Lower bounds from smaller clusters, for α μ⁺ K⁻ π⁻

Four point charges move in continuous three-dimensional space, with H = Σ pᵢ²/2mᵢ + Σᵢ<ⱼ qᵢqⱼ/rᵢⱼ and ħ = 1. Particles 1 to 4 are α, K⁻, π⁻, μ⁺, with charges +2, −1, −1, +1 and masses 35.28, 4.672, 1.321, 1 in muon masses, so that energies are in muonic hartree. Only Coulomb forces act, and nothing decays. E is the bottom of the spectrum, at zero total momentum. Labels such as 12 name groups of particles. Bound E by splitting H.

Bounds are rounded outwards (lower ones down, upper ones up), with each ν in the sums over pairs rounded down. Gaps, and percentages of them, come from the printed numbers.

If H is split into pieces, E is at least the sum of their ground energies. An attraction −g/r with kinetic energy νk²/2, where the momentum k is conjugate to the separation, has the ground energy −g²/(2ν). An isolated pair has ν = 1/mᵢ + 1/mⱼ:
attracting pairs | g | ν | energy alone
12 | 2 | 1/35.28 + 1/4.672 | −8.251
13 | 2 | 1/35.28 + 1/1.321 | −2.547
24 | 1 | 1/4.672 + 1 | −0.4118
34 | 1 | 1/1.321 + 1 | −0.2846

Drop the repulsions (14, 23) and divide each particle's kinetic energy equally among its attractions. Rounded down, the pairs get ν₁₂ = 0.1211; ν₁₃ = 0.3926; ν₂₄ = 0.6070; ν₃₄ = 0.8785, so E ≥ −½[4/0.1211 + 4/0.3926 + 1/0.6070 + 1/0.8785] ≥ −23.003. Better, particle 1 gives all to 12; 2 gives all to 12; 3 gives all to 13; 4 gives 0.5 to 24 and 0.5 to 34. Then ν₁₂ = 0.2423; ν₁₃ = 0.7570; ν₂₄ = ν₃₄ = 0.5, and E ≥ −½[4/0.2423 + 4/0.7570 + 2 × 1/0.5] ≥ −12.897.

At zero total momentum p₁ can be eliminated, and any combination Σcₙpₙ with cⱼ − cᵢ = 1 (and c₁ = 0) is conjugate to the separation of i and j. A semidefinite program picks
k₁₂ = p₂ + 0.09p₃ + 0.18p₄, ν₁₂ = 0.24
k₁₃ = 0.01p₂ + p₃ + 0.16p₄, ν₁₃ = 0.739
k₂₄ = −0.03p₂ + 0.05p₃ + 0.97p₄, ν₂₄ = 0.631
k₃₄ = −0.24p₃ + 0.76p₄, ν₃₄ = 0.694
To three decimals, Σνk² is 0.241p₂² + 0.782p₃² + 1.021p₄² + 0.056p₂·p₃ + 0.052p₂·p₄ + 0.052p₃·p₄, and twice the kinetic energy is 0.242p₂² + 0.785p₃² + 1.028p₄² + 0.057p₂·p₃ + 0.057p₂·p₄ + 0.057p₃·p₄. Unrounded, the latter minus the former is positive semidefinite. So E ≥ −½[4/0.24 + 4/0.739 + 1/0.631 + 1/0.694] ≥ −12.553.

A triple can also keep part of a repulsion. Each takes a positive part of the kinetic form, which fixes its three ν (rounded here, with their shares of the isolated values; the rest of each is spent in triples that lack that pair). Its energy is at least inf (hφ)/φ for its Hamiltonian h and any φ > 0 (Barta). Here log φ is a polynomial of 255 terms in compactified distances, and Bernstein expansions verify the infimum. With optimized shares:
123: potential −1.66/r₁₂ − 1.56/r₁₃ + 1/r₂₃, with ν₁₂ = 0.2008 (83%), ν₁₃ = 0.4849 (62%), ν₂₃ = 0.6267 (65%). Its pair 12 alone would have −6.862, and the triple is above −7.2641.
124: potential −0.34/r₁₂ − 1/r₂₄ + 1/r₁₄, with ν₁₂ = 0.04155 (17%), ν₂₄ = 0.36088 (30%), ν₁₄ = 0.15872 (15%). Its pair 12 alone would have −1.391, and the triple is above −1.4060.
134: potential −0.44/r₁₃ − 1/r₃₄ + 1/r₁₄, with ν₁₃ = 0.3004 (38%), ν₃₄ = 1.5528 (88%), ν₁₄ = 0.4970 (48%). Its pair 13 alone would have −0.3222, and the triple is above −0.3265.
No attraction goes to 234. So E ≥ −7.2641 − 1.4060 − 0.3265 ≥ −8.997.

From above, 200 correlated Gaussians give E ≤ −8.951, in ball arithmetic. Relative to that energy:
pieces | E ≥ | gap | seconds
pairs, equal shares | −23.003 | 157% | –
pairs, tuned shares | −12.897 | 44% | –
pairs, mixed momenta | −12.553 | 40% | 0.05
triples | −8.997 | 0.51% | 90
Thus −8.997 ≤ E ≤ −8.951, from the row for triples. Triples close 99% of the gap that pairs leave.

The rest is uncertified. The triples' own trial energies add up to −8.958, so up to about 85% of their gap comes from bounding them, and the rest from the splitting. With the repulsions dropped, the best triples would give about −12.4. In the Gaussian state the repulsion is 0.0132 (14) and 1.34 (23), or 38% of the pairs' gap of 3.602. Each triple's mean in that state exceeds its bound. The last column is the loss, relative to |E|, of the best splitting without that triple and its copies.
triple | mean | excess, over all copies | loss without it
123 | −7.2435 | 0.0206 | 21%
124 | −1.3901 | 0.0159 | 5.8%
134 | −0.3180 | 0.0085 | 4.5%

The relaxations' optimal ⟨1/r⟩, beside the Gaussian state's:
pairs | coupling | pairs' optimum | triples' optimum | Gaussians
12 | −2 | 8.33 | 8.2 | 8.19
13 | −2 | 2.71 | 1.4 | 1.44
14 | +2 | dropped | not resolved | 0.00659
23 | +1 | dropped | 1.3 | 1.34
24 | −1 | 1.58 | not resolved | 0.00659
34 | −1 | 1.44 | not resolved | 0.00659